Ising chain, with J₁, J₃, J₄, K, L and h

An infinite chain has spins σ = ±1. The energy is the sum over i of w = J₁σᵢ₋₁σᵢ + J₃σᵢ₋₃σᵢ + J₄σᵢ₋₄σᵢ + Kσᵢ₋₂σᵢ₋₁σᵢ + Lσᵢ₋₄σᵢ₋₃σᵢ₋₁σᵢ − hσᵢ. Bound the least energy per site, E₀, over all sequences, for (J₁, J₃, J₄, K, L, h) = (−7, 7, 7, −1, 4, 9), (1, 6, −1, 5, 4, 4) and (1, 2, −2, 2, 2, 2).

A sequence is a walk v → v′ on 16 states, the last four symbols, and w(x) is the cost of appending x. For any function u, u(v′) − u(v) telescopes, so E₀ ≥ min [w + u(v′) − u(v)] over all steps. Any cycle's mean cost is an upper bound, and the best u reaches the minimum mean cycle.

For (−7, 7, 7, −1, 4, 9), no step is cheaper than appending + to −−++, so E₀ ≥ −7 − 7 − 7 − 1 + 4 − 9 = −27. Howard's policy iteration chooses one step p from each state, at first the cheapest. It keeps the best cycle, reroutes the states that miss it, and solves u(v) = w − (cycle mean) + u(v′) along p. The next round takes the steps of least w + u(v′). The table gives each round's p, after rerouting, and its u.

v | w(+) | w(−) | p₁ | u₁ | p₂ | u₂
++++ | 1 | −1 | − | 0 | − | 0
+++− | 9 | −9 | − | −13 | − | −13
++−+ | 3 | −3 | − | 10 | + | 3
++−− | 7 | −7 | − | −18 | − | −18
+−++ | −21 | 21 | + | −14 | + | −14
+−+− | 3 | −3 | − | −1 | + | −2
+−−+ | −19 | 19 | + | −25 | + | −25
+−−− | 1 | −1 | − | −25 | − | −25
−+++ | −21 | 21 | + | −7 | + | −7
−++− | 3 | −3 | − | −7 | − | −7
−+−+ | −19 | 19 | + | −19 | + | −19
−+−− | 1 | −1 | − | −12 | − | −12
−−++ | −27 | 27 | + | −20 | + | −20
−−+− | −19 | 19 | + | −24 | + | −24
−−−+ | −25 | 25 | + | −31 | + | −31
−−−− | −21 | 21 | + | −38 | + | −38

Gaps are relative to the full range of the energy per site, from the minimum to the maximum mean cycle, 35.
Round 1: repeating (−−−−++++) gives E₀ ≤ −14. The worst step, ++−+ → +−++, gives E₀ ≥ 3 − 14 − 10 = −21, a gap of 20%.
Round 2: repeating (−−−−++++) gives E₀ ≤ −14. Take u = u₂. Then no excess Δ = w + u(v′) − u(v) + 14 is negative:

v | u | Δ(+) | Δ(−)
++++ | 0 | 15 | 0
+++− | −13 | 39 | 0
++−+ | 3 | 0 | 6
++−− | −18 | 14 | 0
+−++ | −14 | 0 | 42
+−+− | −2 | 0 | 1
+−−+ | −25 | 0 | 34
+−−− | −25 | 9 | 0
−+++ | −7 | 0 | 29
−++− | −7 | 27 | 0
−+−+ | −19 | 0 | 50
−+−− | −12 | 2 | 0
−−++ | −20 | 0 | 54
−−+− | −24 | 0 | 45
−−−+ | −31 | 0 | 46
−−−− | −38 | 0 | 35

Δ vanishes along −−−− → −−−+ → −−++ → −+++ → ++++ → +++− → ++−− → +−−− → −−−−, which repeats (++++−−−−), so E₀ = (J₁ − J₃ − 2J₄)/2 = −14. No other cycle ties. A cheapest fault, …(++++−−−−) ++++−−−++++−−−− (++++−−−−)…, pays 9 on +−−− → −−−+. Now vary K alone. As E₀ is concave, certificates at the crossings and limits (not shown) prove the whole table.

a ground state | E₀ | range
(+) | 2 + K | K ≤ −20
(++++−−) | (K − 34)/3 | −20 ≤ K ≤ −8
(++++−−−−) | −14 | −8 ≤ K ≤ 22
(++−) | 8 − K | K ≥ 22

For (1, 6, −1, 5, 4, 4), no step is cheaper than appending + to +−−+, so E₀ ≥ 1 − 6 − 1 − 5 − 4 − 4 = −19.

v | w(+) | w(−) | p₁ | u₁ | p₂ | u₂ | p₃ | u₃
++++ | 11 | −11 | − | −4 | − | −4 | − | −4
+++− | −9 | 9 | + | 0 | + | 0 | + | 0
++−+ | 1 | −1 | − | 2 | − | 2 | − | 2
++−− | 1 | −1 | − | 16 | − | 16 | + | 6
+−++ | −9 | 9 | + | 0 | + | 0 | + | 0
+−+− | −13 | 13 | + | −4 | + | −4 | + | −4
+−−+ | −19 | 19 | + | 16 | + | −2 | + | −2
+−−− | −3 | 3 | + | 10 | + | 10 | + | 10
−+++ | 5 | −5 | − | 2 | − | 2 | − | 2
−++− | 1 | −1 | − | 22 | + | 10 | + | 10
−+−+ | −5 | 5 | + | 2 | + | 2 | + | 2
−+−− | 11 | −11 | − | 6 | − | 6 | − | 6
−−++ | 1 | −1 | − | 28 | + | 10 | + | 10
−−+− | −19 | 19 | + | −10 | + | −10 | + | −10
−−−+ | −9 | 9 | − | 6 | − | 6 | − | 6
−−−− | −9 | 9 | + | 4 | + | 4 | + | 4

Gaps are relative to the full range, 70/3.
Round 1: repeating (+−+++−) gives E₀ ≤ −7. The worst step, −−++ → −+++, gives E₀ ≥ 1 + 2 − 28 = −25, a gap of 77%.
Round 2: repeating (+−+++−) gives E₀ ≤ −7. The worst step, ++−− → +−−+, gives E₀ ≥ 1 − 2 − 16 = −17, a gap of 43%.
Round 3: repeating (+−+++−) gives E₀ ≤ −7. Take u = u₃. Then no excess Δ = w + u(v′) − u(v) + 7 is negative:

v | u | Δ(+) | Δ(−)
++++ | −4 | 18 | 0
+++− | 0 | 0 | 22
++−+ | 2 | 6 | 0
++−− | 6 | 0 | 10
+−++ | 0 | 0 | 26
+−+− | −4 | 0 | 30
+−−+ | −2 | 0 | 18
+−−− | 10 | 0 | 4
−+++ | 2 | 6 | 0
−++− | 10 | 0 | 2
−+−+ | 2 | 0 | 6
−+−− | 6 | 10 | 0
−−++ | 10 | 0 | 6
−−+− | −10 | 0 | 42
−−−+ | 6 | 2 | 0
−−−− | 4 | 0 | 16

Δ vanishes along +−+− → −+−+ → +−++ → −+++ → +++− → ++−+ → +−+−, which repeats (+++−+−), so E₀ = (J₄ − J₁ − J₃ − K − L − h)/3 = −7. No other cycle ties. A cheapest fault, …(+++−+−) +− (+++−+−)…, pays 6 on −+−+ → +−+−. Now vary h ≥ 0 alone.

a ground state | E₀ | range
(+++−+−) | (−17 − h)/3 | 0 ≤ h ≤ 13
(++++−) | (−11 − 3h)/5 | 13 ≤ h ≤ 43
(+) | 15 − h | h ≥ 43

For (1, 2, −2, 2, 2, 2), no step is cheaper than appending + to +−−+, so E₀ ≥ 1 − 2 − 2 − 2 − 2 − 2 = −9.

v | w(+) | w(−) | p₁ | u₁ | p₂ | u₂ | p₃ | u₃
++++ | 3 | −3 | − | 1 | − | 1 | − | 1
+++− | −7 | 7 | + | 0 | + | 0 | + | 0
++−+ | −1 | 1 | + | 3 | + | 3 | + | 3
++−− | −3 | 3 | + | 5 | + | 4 | + | 4
+−++ | −5 | 5 | + | 0 | + | 0 | + | 0
+−+− | −7 | 7 | + | 0 | + | 0 | + | 0
+−−+ | −9 | 9 | + | 4 | + | 3 | + | 3
+−−− | −3 | 3 | + | 6 | + | 6 | + | 6
−+++ | 3 | −3 | − | 1 | − | 1 | − | 1
−++− | 1 | −1 | + | 8 | + | 8 | − | 7
−+−+ | −1 | 1 | + | 3 | + | 3 | + | 3
−+−− | 5 | −5 | − | 5 | − | 5 | − | 5
−−++ | 3 | −3 | − | 9 | + | 8 | + | 8
−−+− | −7 | 7 | + | 0 | + | 0 | + | 0
−−−+ | −1 | 1 | − | 5 | − | 5 | − | 5
−−−− | −3 | 3 | + | 6 | + | 6 | + | 6

Gaps are relative to the full range, 11.
Round 1: repeating (+++−) gives E₀ ≤ −4. The worst step, −−++ → −+++, gives E₀ ≥ 3 + 1 − 9 = −5, a gap of 9.1%.
Round 2: repeating (+++−) gives E₀ ≤ −4. The worst step, −++− → ++−−, gives E₀ ≥ −1 + 4 − 8 = −5, a gap of 9.1%.
Round 3: repeating (+++−) gives E₀ ≤ −4. Take u = u₃. Then no excess Δ = w + u(v′) − u(v) + 4 is negative:

v | u | Δ(+) | Δ(−)
++++ | 1 | 7 | 0
+++− | 0 | 0 | 15
++−+ | 3 | 0 | 2
++−− | 4 | 0 | 9
+−++ | 0 | 0 | 16
+−+− | 0 | 0 | 16
+−−+ | 3 | 0 | 10
+−−− | 6 | 0 | 7
−+++ | 1 | 7 | 0
−++− | 7 | 1 | 0
−+−+ | 3 | 0 | 2
−+−− | 5 | 7 | 0
−−++ | 8 | 0 | 0
−−+− | 0 | 0 | 16
−−−+ | 5 | 6 | 0
−−−− | 6 | 0 | 7

Δ vanishes along +++− → ++−+ → +−++ → −+++ → +++−, which repeats (+++−), so E₀ = (2J₄ − K − h)/2 = −4. The only other such cycle, (++−−), shares no state with it, so there is no residual entropy. Now vary h ≥ 0 alone.

a ground state | E₀ | range
(++−−) | −4 | 0 ≤ h ≤ 2
(+++−) | (−6 − h)/2 | 2 ≤ h ≤ 16
(+) | 5 − h | h ≥ 16